Testing seven moments of three qubits

X, Y, Z are Pauli matrices. Does any state have these means?
  (a) ⟨Z₃⟩ = 0.3, ⟨X₁Z₃⟩ = 0, ⟨Y₁Y₂⟩ = −0.3, ⟨Y₁Y₃⟩ = −0.1, ⟨Z₁X₃⟩ = −1, ⟨X₁Y₂Y₃⟩ = −0.4, ⟨Y₁Y₂Z₃⟩ = −0.5
  (b) ⟨Z₃⟩ = −0.7, ⟨X₁Z₃⟩ = 0.9, ⟨Y₁Y₂⟩ = 0.4, ⟨Y₁Y₃⟩ = 0.4, ⟨Z₁X₃⟩ = 0.2, ⟨X₁Y₂Y₃⟩ = −0.3, ⟨Y₁Y₂Z₃⟩ = −0.2
  (c) ⟨Z₃⟩ = −0.1, ⟨X₁Z₃⟩ = 0.1, ⟨Y₁Y₂⟩ = −0.3, ⟨Y₁Y₃⟩ = −0.5, ⟨Z₁X₃⟩ = −0.4, ⟨X₁Y₂Y₃⟩ = −0.7, ⟨Y₁Y₂Z₃⟩ = −0.5
  (d) ⟨Z₃⟩ = 0.8, ⟨X₁Z₃⟩ = 0, ⟨Y₁Y₂⟩ = −0.2, ⟨Y₁Y₃⟩ = 0.1, ⟨Z₁X₃⟩ = −0.2, ⟨X₁Y₂Y₃⟩ = 0.4, ⟨Y₁Y₂Z₃⟩ = −0.6

(a) For A = x₁·Z₁ + x₂·iY₂ + x₃·iY₁Z₃ + x₄·iY₂Z₃ + x₅·iX₁Y₃ with real x, every state has ⟨A†A⟩ = xᵀMx ≥ 0. Here Mᵢⱼ is the real part of ⟨Oᵢ†Oⱼ⟩, for the operators O in A:
  M₁₁ = 1; M₁₂ = 0; M₁₃ = ⟨X₁Z₃⟩; M₁₄ = 0; M₁₅ = −⟨Y₁Y₃⟩
  M₂₂ = 1; M₂₃ = ⟨Y₁Y₂Z₃⟩; M₂₄ = ⟨Z₃⟩; M₂₅ = ⟨X₁Y₂Y₃⟩
  M₃₃ = 1; M₃₄ = ⟨Y₁Y₂⟩; M₃₅ = −⟨Z₁X₃⟩
  M₄₄ = 1; M₄₅ = 0
  M₅₅ = 1
With the given numbers, M = [[1, 0, 0, 0, 0.1], [0, 1, −0.5, 0.3, −0.4], [0, −0.5, 1, −0.3, 1], [0, 0.3, −0.3, 1, 0], [0.1, −0.4, 1, 0, 1]]. No principal 2 × 2 minor is negative. Completing squares,
  10xᵀMx = (1/10)(10x₁ + x₅)² + (1/10)(3x₂ − 3x₃ + 10x₄)² + (1/910)(91x₂ − 41x₃ − 40x₅)² + (1/15015)(330x₃ + 373x₅)² − (371/330)x₅².

The squared forms are independent, so a negative coefficient makes xᵀMx negative for some x, and no state has these means. For example, A = 2iY₁Z₃ + iY₂Z₃ − 2iX₁Y₃ demands 9 + 4⟨Y₁Y₂⟩ + 8⟨Z₁X₃⟩ ≥ 0, but 9 + 4·(−0.3) + 8·(−1) = −0.2.

(b) With the given numbers, M = [[1, 0, 0.9, 0, −0.4], [0, 1, −0.2, −0.7, −0.3], [0.9, −0.2, 1, 0.4, −0.2], [0, −0.7, 0.4, 1, 0], [−0.4, −0.3, −0.2, 0, 1]]. Completing squares,
  10xᵀMx = (1/10)(10x₁ + 9x₃ − 4x₅)² + (1/10)(−7x₂ + 4x₃ + 10x₄)² + (1/30)(8x₂ + 3x₃ + 16x₅)² + (1/2670)(89x₂ − 218x₅)² − (1596/89)x₅².

No state has these means: A = 3Z₁ + iY₂ − 3iY₁Z₃ + 2iY₂Z₃ + iX₁Y₃ demands 24 − 18⟨X₁Z₃⟩ − 6⟨Y₁Y₃⟩ − 6⟨Y₁Y₂Z₃⟩ + 4⟨Z₃⟩ + 2⟨X₁Y₂Y₃⟩ − 12⟨Y₁Y₂⟩ + 6⟨Z₁X₃⟩ ≥ 0, but 24 − 18·0.9 − 6·0.4 − 6·(−0.2) + 4·(−0.7) + 2·(−0.3) − 12·0.4 + 6·0.2 = −0.4.

(c) With the given numbers, M = [[1, 0, 0.1, 0, 0.5], [0, 1, −0.5, −0.1, −0.7], [0.1, −0.5, 1, −0.3, 0.4], [0, −0.1, −0.3, 1, 0], [0.5, −0.7, 0.4, 0, 1]]. Completing squares,
  10xᵀMx = (1/10)(10x₁ + x₃ + 5x₅)² + (1/10)(−x₂ − 3x₃ + 10x₄)² + (1/30)(−14x₂ + 7x₃ + 15x₅)² + (1/3030)(101x₂ − 61x₃)² + (620/101)x₃².

No square has a negative coefficient, which proves nothing by itself. But the means are those of 2|↑↑↑⟩ − |↑↑↓⟩ − 3|↑↓↓⟩ − |↓↑↑⟩ + 2|↓↓↑⟩ + |↓↓↓⟩ (with Z = 1 on ↑), of squared norm 20.

(d) With the given numbers, M = [[1, 0, 0, 0, −0.1], [0, 1, −0.6, 0.8, 0.4], [0, −0.6, 1, −0.2, 0.2], [0, 0.8, −0.2, 1, 0], [−0.1, 0.4, 0.2, 0, 1]]. Completing squares,
  10xᵀMx = (1/10)(10x₁ − x₅)² + (2/5)(4x₂ − x₃ + 5x₄)² + (2/45)(9x₂ − 11x₃ + 10x₅)² + (2/171)(19x₃ + 31x₅)² − (1099/190)x₅².

No state has these means: A = 2iY₂ + iY₁Z₃ − iY₂Z₃ − iX₁Y₃ demands 7 + 4⟨Y₁Y₂Z₃⟩ − 4⟨Z₃⟩ − 4⟨X₁Y₂Y₃⟩ − 2⟨Y₁Y₂⟩ + 2⟨Z₁X₃⟩ ≥ 0, but 7 + 4·(−0.6) − 4·0.8 − 4·0.4 − 2·(−0.2) + 2·(−0.2) = −0.2.